Exactly solvable pieces for the SU(3) Heisenberg model on the frustrated bilayer honeycomb lattice, J = (1, 1, 1/3)

SU(3) spins, each with three colours, sit on the infinite frustrated bilayer honeycomb lattice. Its 2D cell has four sites (A1 to A4), and A4(−1,0) is A4 shifted by (−1,0) cells. Each cell's 14 bonds form three symmetry classes:
class 1, J₁ = 1: A1–A4, A1–A4(−1,0), A1–A4(0,−1), A2–A3, A2–A3(1,0), A2–A3(0,1) (in a layer, making separate nets)
class 2, J₂ = 1: A1–A3, A2–A4 (rungs, making dimers)
class 3, J₃ = 1/3: A1–A2, A1–A2(−1,0), A1–A2(0,−1), A3–A4, A3–A4(−1,0), A3–A4(0,−1) (diagonals between the layers, making separate nets)
H = Σ J Pᵢⱼ counts each bond once, and Pᵢⱼ swaps two sites' colours. Bound the ground-state energy per site, e.

Decimal bounds are rounded outwards (lower ones down, upper ones up). Gaps and percentages come from the printed numbers.

Let pₖ be the mean of ⟨P⟩ over class k. The classes have 3/2, 1/2 and 3/2 bonds per site, so e = (3/2)p₁ + (1/2)p₂ + (1/2)p₃. An operator inequality on a small piece, averaged over its symmetry copies, constrains p₁, p₂ and p₃ in any state. Minimizing e under such constraints gives a lower bound. A piece's sites are numbered as listed. The sum C of all swaps within a set equals Σ (column − row) over the boxes of its Young diagram, which has at most three rows, and subsets' diagrams combine by the Littlewood–Richardson rule. Diagrams are given by row lengths, in the order of the C terms.

Single bonds allow −1 ≤ p₁, p₂, p₃ ≤ 1, so e ≥ −5/2, with the optimum p = (−1, −1, −1).

Stars.
(a) On the four-arm star {A1, A3, A4, A4(−1,0), A4(0,−1)}, P₁₂+P₁₃+P₁₄+P₁₅ = C(1…5) − C(2…5) has minimum −2, at [2,2,1] [2,2] (C = −2, 0) and [3,1,1] [3,1] (C = 0, 2), and next −1, at [4,1] [4] (C = 5, 6). Its bonds 1–3, 1–4, 1–5 (class 1) and 1–2 (class 2) give 3p₁ + p₂ ≥ −2, which the last optimum's −4 violates.
(b) On the seven-arm star {A1, A2, A3, A4, A2(−1,0), A2(0,−1), A4(−1,0), A4(0,−1)}, P₁₂+P₁₃+P₁₄+P₁₅+P₁₆+P₁₇+P₁₈ = C(1…8) − C(2…8) has minimum −2, at [4,3,1] [4,3] (C = 4, 6), [5,2,1] [5,2] (C = 7, 9) and [6,1,1] [6,1] (C = 12, 14), and next −1. Its bonds 1–4, 1–7, 1–8 (class 1), 1–3 (class 2) and 1–2, 1–5, 1–6 (class 3) give 3p₁ + p₂ + 3p₃ ≥ −2, which the last optimum's −7 violates.
By (a) and (b), e = (1/3)(3p₁ + p₂) + (1/6)(3p₁ + p₂ + 3p₃) ≥ −2/3 − 1/3 = −1, now at p = (−2/3, 0, 0).

Simplices gain nothing, as p = (−2/3, 0, 0) still satisfies the one inequality kept for these pieces: 2p₁ + 2p₂ + 2p₃ ≥ −2, from equal weights on the tetrahedron {A1, A2, A3, A4}.

Complete multipartite pieces.
(c) On the square {A1, A2, A3, A4} (opposite corners first), P₁₃+P₁₄+P₂₃+P₂₄ = C(1…4) − C(3,4) − C(1,2) has minimum −2, at [2,1,1] [2] [1,1] (C = −2, 1, −1) and [2,2] [2] [2] (C = 0, 1, 1), up to swapping like groups of sites, and next 0, for example at [2,1,1] [1,1] [1,1] (C = −2, −1, −1). Its bonds 1–4, 2–3 (class 1) and 1–3, 2–4 (class 2) give 2p₁ + 2p₂ ≥ −2, which the last optimum's −4/3 satisfies.
(d) On the complete multipartite graph of 1 + 1 + 6 sites {A1, A3, A2, A4, A2(−1,0), A2(0,−1), A4(−1,0), A4(0,−1)}, the sum of the 13 swaps = C(1…8) − C(3…8) has minimum −3, at [3,3,2] [3,3] (C = 0, 3), [4,2,2] [4,2] (C = 2, 5) and [6,1,1] [6] (C = 12, 15), and next −2. Its six class-1, one class-2 and six class-3 bonds give 6p₁ + p₂ + 6p₃ ≥ −3, which the last optimum's −4 violates.
By (a), (c) and (d), e = (7/24)(3p₁ + p₂) + (1/16)(2p₁ + 2p₂) + (1/12)(6p₁ + p₂ + 6p₃) ≥ −7/12 − 1/8 − 1/4 = −23/24, now at p = (−1/2, −1/2, 1/12).

Pieces with weighted inner bonds.
(e) On the 8-site piece {A1, A4, A4(−1,0), A4(0,−1), A3, A2, A2(−1,0), A2(0,−1)}, P₁₂+P₁₃+P₁₄+P₁₅+P₁₆+P₁₇+P₁₈+P₅₆+P₅₇+P₅₈ = C(1…8) − C(2…8) + C(5…8) − C(6…8) has minimum −3, at [3,3,2] [3,3,1] [2,1,1] [2,1] (C = 0, 1, −2, 0), [4,2,2] [4,2,1] [2,1,1] [2,1] (C = 2, 3, −2, 0), [4,3,1] [4,3] [3,1] [3] (C = 4, 6, 2, 3) and others, and next −2. Its bonds 1–2, 1–3, 1–4, 5–6, 5–7, 5–8 (class 1), 1–5 (class 2) and 1–6, 1–7, 1–8 (class 3) give 6p₁ + p₂ + 3p₃ ≥ −3, which the last optimum's −13/4 violates.
By (a), (c) and (e), e = (1/12)(3p₁ + p₂) + (1/8)(2p₁ + 2p₂) + (1/6)(6p₁ + p₂ + 3p₃) ≥ −1/6 − 1/4 − 1/2 = −11/12, now at p = (−1/2, −1/2, 1/6).

Trial states give upper bounds.
A group of n sites, antisymmetrized in n colours, has P = −1 inside. Between groups of n and m sites with s colours in common, ⟨P⟩ = s/(nm).
Colour {A1, A3} with 1,2 and {A2, A4} with 1,3, and repeat in every cell. Then p₁ = 1/4, p₂ = −1 and p₃ = 1/4, so e ≤ 0.
Colour {A1, A2, A4} with 1,2,3, {A3, A2(0,−1), A4(0,−1)} with 1,2,3, {A1(0,1), A3(0,1), A4(0,1)} with 1,2,3 and {A2(0,1), A1(0,2), A3(0,2)} with 1,2,3, and repeat by (1,1) and (1,−2). Then p₁ = (4 × (−1) + 14 × 1/3)/18 = 1/27, p₂ = (4 × (−1) + 2 × 1/3)/6 = −5/9 and p₃ = (4 × (−1) + 14 × 1/3)/18 = 1/27, so e ≤ −11/54 < −0.2037.
Random colours have e = 5/6, and the second state gains 28/27 on that.

Each row keeps the pieces above it, except in the last column. Gaps run from the exact fractions above to the −11/54 of the second state, relative to that gain.
pieces added | inequalities kept for these pieces (the strongest for each left side) | e ≥ | gap | e ≥ from these and single bonds
single bonds | 6 | −2.5000 | 221% | −2.5000
stars | 17 | −1.0000 | 77% | −1.0000
simplices | 1 | −1.0000 | 77% | −1.5000
complete multipartite pieces | 5 | −0.9584 | 73% | −1.2500
pieces with weighted inner bonds | 84 | −0.9167 | 69% | −1.0327
The last column also rests on:
  2p₁ + 2p₂ − p₃ ≥ −3, from weights 2 (1–2, 1–3) and −1 (2–3) on the triangle {A1, A3, A4}
  12p₁ + 20p₂ + 12p₃ ≥ −18, from weights 5 (1–2, 3–4, 5–6, 7–8) and 2 (1–3, 1–4, 1–5, 1–6, 1–7, 1–8, 2–3, 2–4, 2–5, 2–6, 2–7, 2–8) on the 8-site piece {A1, A3, A2, A4, A2(−1,0), A4(−1,0), A2(0,−1), A4(0,−1)}
  for simplices, e = p₁ + (1/4)(2p₁ + 2p₂ + 2p₃) ≥ −1 − 1/2 = −3/2
  for complete multipartite pieces, e = (7/12)p₁ + (5/24)(2p₁ + 2p₂) + (1/12)(6p₁ + p₂ + 6p₃) ≥ −7/12 − 5/12 − 1/4 = −5/4
  for pieces with weighted inner bonds, e = (3/23)(2p₁ + 2p₂ − p₃) + (14/69)(6p₁ + p₂ + 3p₃) + (1/552)(12p₁ + 20p₂ + 12p₃) ≥ −9/23 − 14/23 − 3/92 = −95/92
Of the inequalities kept in all rows together, 99 aren't printed above, as no bound in the table needs them.

So −0.9167 ≤ e ≤ −0.2037. The second state leaves slack 14/9 in (a), 26/27 in (c) and 25/9 in (e). Multiplied by 1/12, 1/8 and 1/6, that is 18%, 17% and 65% of the gap of 77/108. With e ≤ −11/54, single bonds and the lettered inequalities force p₁ ≤ 0.463; p₃ ≥ −0.797.

Varying J₂ alone also uses:
  3p₁ ≥ −2, from equal weights on the three-arm star {A1, A4, A4(−1,0), A4(0,−1)}
  18p₁ + 8p₂ + 18p₃ ≥ −10, from weights 5 (1–2, 1–3, 1–4, 1–5, 1–6, 1–7, 1–8) and 1 (2–3, 2–4, 2–5, 2–6, 2–7, 2–8, 3–4, 5–6, 7–8) on the 8-site piece {A1, A3, A2, A4, A2(−1,0), A4(−1,0), A2(0,−1), A4(0,−1)}
The bound is then a broken line:
J₂ | optimal p | e ≥
0 to 1/3 | (−2/3, 1, 0) | −1 + (1/2)J₂
1/3 to 2/3 | (−2/3, 0, 1/3) | −5/6
2/3 to 2 | (−1/2, −1/2, 1/6) | −2/3 − (1/4)J₂